Two-electron density-matrix bounds for quartet CuSi, (11e, 8o)

The bond length is set to 2.17 Å. H is the Coulomb Hamiltonian of 11 electrons in the 8 natural orbitals of a ⁴A₂ CASSCF/cc-pVTZ solution, with 16 inner orbitals (9 a₁, 1 a₂, 3 b₁, 3 b₂) kept full. This finite model is defined by its integrals in double precision, and its lower bounds say nothing about the continuum.

Orbitals (C2v labels; main atomic weights; outer means beyond the valence shells):
1 (a₁): Cu 3dσ
2 (b₁), 3 (b₂): Cu 3dπ
4 (a₁): Si 3sσ
5 (a₁): σ; Si 3p 78%, Cu 4s 14%
6 (b₁), 7 (b₂): Si 3pπ
8 (a₁): partly outer σ

The determinant Φ with occupations |22221110⟩ and unpaired spins up lies at −1927.8411 hartree. E is H's lowest quartet eigenvalue, in millihartree (mEh) from there, and −E will be called the correlation energy. How closely does each positivity condition bound E, and what does it forbid?

Energy bounds are rounded outwards (lower ones down, upper ones up). The gaps and percentages that follow come from the printed numbers, and are rounded down where marked ≥.

⟨H⟩ is linear in the one- and two-electron density matrices (the moments), so its minimum under conditions that every state obeys is a lower bound, here certified in interval arithmetic. The minimizing moments are called the optimum. With annihilators a, occupations n = a†a and their total N, ⟨B†B⟩ ≥ 0 for any linear combination B of monomials aa (D), a†a† (Q) or a†a (G). For aaa (T1) or a†aa (T2), the three-electron terms cancel in ⟨B†B + BB†⟩ ≥ 0. With S_z = S = 3/2, the sum rules are ⟨X(N↑ − 7)⟩ = ⟨X(N↓ − 4)⟩ = ⟨XS₊⟩ = 0 for X = 1 or a†a. They fix 21 ↑↑, 28 ↑↓ and 6 ↓↓ electron pairs, and 0, 4 and 6 hole pairs. The 876 distinct moments fill blocks of these sizes.
operators | A₁ | A₂ | B₁ | B₂
D, Q, ΔS_z = 0 | 24 | 8 | 16 | 16
D, Q, ΔS_z = ±1 | 8 | 4 | 8 | 8
G, ΔS_z = 0 | 48 | 16 | 32 | 32
G, ΔS_z = ±1 | 24 | 8 | 16 | 16
T1, ΔS_z = ±1/2 | 64 | 48 | 56 | 56
T1, ΔS_z = ±3/2 | 12 | 16 | 14 | 14
T2, ΔS_z = ±1/2 | 224 | 144 | 184 | 184
T2, ΔS_z = ±3/2 | 64 | 48 | 56 | 56

H couples Φ by V = 73 mEh to a function with occupations |22211111⟩ that lies Δ = 555 above it, so those two alone reach about Δ/2 − √(V² + Δ²/4) = −9.4. Full CI (144 ⁴A₂ functions) gives a state Ψ with the leading weights |22221110⟩ 0.979, |22211111⟩ 0.018, |22201112⟩ 0.0013, |21212210⟩ 0.00025, |22112120⟩ 0.00025, |12212111⟩ 0.00021 and occupations 2.000, 1.999, 1.999, 1.979, 1.001, 1.000, 1.000, 0.021. Ψ proves E ≤ −12.2756 and is numerically exact, so a lower bound's gap to that is its own slack. Among cheaper upper bounds, CISD (59 functions) gives −12.250, CISDT (116 functions) gives −12.2754 and CISDTQ (142 functions) gives −12.2756, with excitations counted by orbital occupations.

In the ladder, Pauli caps each spin orbital at one electron. An eigenvalue is the least value of a condition's mean square over B with coefficients of norm 1, and the last column has those below −10⁻⁵ of the next two conditions, at each optimum.
conditions | E ≥ | gap | gap over −E | seconds | eigenvalues
D | −11135 | 11122.7244 | 90608% | 0.5 | Q −4.5, G −26
D+Pauli | −8386 | 8373.7244 | 68214% | 0.6 | Q −1.0, G −7.4
DQ | −17.98 | 5.7044 | 46% | 0.8 | G −0.043, T1 −0.023
DG | −13.785 | 1.5094 | 12% | 1.1 | Q −0.0057, T1 −0.0044
DQG | −12.2977 | 0.0221 | 0.18% | 1.2 | T1 −0.00005, T2 −0.00007
DQG+T1 | −12.2851 | 0.0095 | 0.077% | 2.2 | T2 −0.00003
DQG+T2 | −12.2759 | 0.0003 | 0.0024% | 12 | –
DQG+T1+T2 | −12.2759 | 0.0003 | 0.0024% | 15 | –

D alone lets orbital 2 [Cu 3dπ] hold 5.45 electrons, and Pauli closes 25% of the D gap.

The D+Pauli optimum violates Q, for example on orbitals 2, 3 [Cu 3dπ]. For B = a†₂↑a†₃↑, B†B = (1−n₂↑)(1−n₃↑) = 1 − n₂↑ − n₃↑ + n₂↑n₃↑ has the rounded mean 0.000 in Ψ, but −0.998 in that optimum. In all, Q closes 99.9% of the D+Pauli gap. Imposing this inequality alone gives E ≥ −8136, or 3.0% of the gain from Q. All of Q on these 2 orbitals gives E ≥ −7241, or 14% of that gain.

The DQ optimum violates G, for example on orbitals 4 [Si 3sσ], 5 [σ] and 8 [partly outer σ]. Take B₁ = a†₈↑a₄↓ and B₂ = a†₅↑a₅↓.
rounded mean of | Ψ | DQ
B₁†B₁ = n₄↓(1−n₈↑) = n₄↓ − n₄↓n₈↑ | 0.980 | 0.973
B₂†B₂ = (1−n₅↑)n₅↓ = n₅↓ − n₅↑n₅↓ | 0.012 | 0.001
B₁†B₂ = a†₄↓a₈↑a†₅↑a₅↓ = −a†₄↓a†₅↑a₈↑a₅↓ | −0.107 | −0.119
In the last column the cross term's size exceeds the Cauchy–Schwarz limit √(0.973×0.001) = 0.031. For B = B₁ + 6B₂, ⟨B†B⟩ = 0.973 + 36×0.001 − 12×0.119 = −0.419, against 0.128 in Ψ. In all, G closes 99.6% of the DQ gap. Imposing this 2×2 block alone gives E ≥ −17.00, or 17% of the gain from G. All of G on these 3 orbitals gives E ≥ −15.73, or 40% of that gain.

The DG optimum violates Q, for example on orbitals 1 [Cu 3dσ] and 2 [Cu 3dπ]. For B = a†₁↓a†₂↓, B†B = (1−n₁↓)(1−n₂↓) = 1 − n₁↓ − n₂↓ + n₁↓n₂↓ has the rounded mean 0.000 in Ψ, but −0.003 in that optimum. In all, Q closes 99% of the DG gap. Imposing this inequality alone gives E ≥ −13.742, or 2.9% of the gain from Q. All of Q on these 2 orbitals gives E ≥ −13.671, or 7.7% of that gain.

The DQG optimum violates T1, for example on orbitals 2 [Cu 3dπ] and 6 [Si 3pπ]. For B = a₆↓a₆↑a₂↓ (braces are anticommutators), {B†, B} = n₂↓n₆↑n₆↓ + (1−n₂↓)(1−n₆↑)(1−n₆↓) = 1 − n₂↓ − n₆↑ − n₆↓ + n₂↓n₆↑ + n₂↓n₆↓ + n₆↑n₆↓ has the mean 0.000006 in Ψ, but −0.000012 in that optimum. In all, T1 closes 57% of the DQG gap. Imposing this inequality alone gives E ≥ −12.2975, or 1.6% of the gain from T1. All of T1 on these 2 orbitals gives E ≥ −12.2974, or 2.4% of that gain.

The DQG optimum violates T2, for example on orbitals 2 [Cu 3dπ], 5 [σ], 6 [Si 3pπ] and 8 [partly outer σ]. Take B₁ = a†₂↑a₈↓a₆↓, B₂ = a†₂↑a₆↓a₅↓ and B₃ = a†₈↑a₆↓a₂↓.
rounded mean of | Ψ | DQG
{B₁†, B₁} = (1−n₂↑)n₆↓n₈↓ + n₂↑(1−n₆↓)(1−n₈↓) = n₂↑ − n₂↑n₆↓ − n₂↑n₈↓ + n₆↓n₈↓ | 0.994772 | 0.994758
{B₂†, B₂} = (1−n₂↑)n₅↓n₆↓ + n₂↑(1−n₅↓)(1−n₆↓) | 0.984233 | 0.984189
{B₃†, B₃} = n₂↓n₆↓(1−n₈↑) + (1−n₂↓)(1−n₆↓)n₈↑ | 0.000016 | 0.000008
{B₁†, B₂} = −[(1−n₂↑)n₆↓ − n₂↑(1−n₆↓)]a†₈↓a₅↓ = (n₂↑ − n₆↓)a†₈↓a₅↓ | −0.000708 | −0.000716
{B₁†, B₃} = [n₆↓ + (1−n₆↓)]a†₈↑a†₈↓a₂↓a₂↑ = a†₈↑a†₈↓a₂↓a₂↑ | −0.002549 | −0.002585
{B₂†, B₃} = [n₆↓ + (1−n₆↓)]a†₅↓a†₈↑a₂↓a₂↑ = a†₅↓a†₈↑a₂↓a₂↑ | 0.002416 | 0.002351
For B = B₁ − B₂ + 288B₃, the last column gives ⟨B†B + BB†⟩ = 0.994758 + 0.984189 + 82944×0.000008 + 2×0.000716 − 576×0.002585 − 576×0.002351 = −0.199205, against 0.447685 in Ψ. In all, T2 closes 99% of the DQG gap. Imposing this 3×3 block alone gains next to nothing. All of T2 on these 4 orbitals gives E ≥ −12.2972, or 2.3% of the gain from T2.

T2 closes 97% of the DQG+T1 gap. Its eigenvalue −0.00003 at that optimum belongs to B = 0.35 a†₄↓a₅↓a₅↑ − 0.29 n₅↓a₅↑ + 0.29 n₄↓a₅↑ − 0.28 a†₁↓a₅↓a₅↑ − 0.22 a†₆↓a₆↑a₅↓ + …

The optima's moments, here and above, are uncertified. In this selection, n with no arrow counts both spins, and S is an orbital's spin.
rounded mean of | Ψ | DQG+T1+T2 | DQG+T1 | DQG | DQ
n₁ | 2.000 | 2.000 | 2.000 | 1.999 | 1.989
n₂, n₃ | 1.999 | 1.999 | 1.999 | 1.999 | 1.993
n₄ | 1.979 | 1.979 | 1.979 | 1.979 | 1.970
n₅ | 1.001 | 1.001 | 1.001 | 1.001 | 1.016
n₆, n₇ | 1.000 | 1.000 | 1.000 | 1.000 | 1.005
n₈ | 0.021 | 0.021 | 0.021 | 0.021 | 0.031
a†₈↑a†₈↓a₄↓a₄↑ | −0.036 | −0.036 | −0.036 | −0.036 | −0.053
a†₈↑a†₈↓a₁↓a₁↑ | −0.004 | −0.004 | −0.004 | −0.004 | −0.008
S₆·S₇ | 0.250 | 0.250 | 0.250 | 0.250 | 0.247
S₅·S₆ | 0.236 | 0.236 | 0.236 | 0.236 | 0.242

So −12.2759 ≤ E ≤ −12.2756. CISD provably holds at least 12.250/12.2977 ≥ 99.6% of the correlation energy by DQG, and 12.250/12.2759 ≥ 99.7% by DQG+T1+T2.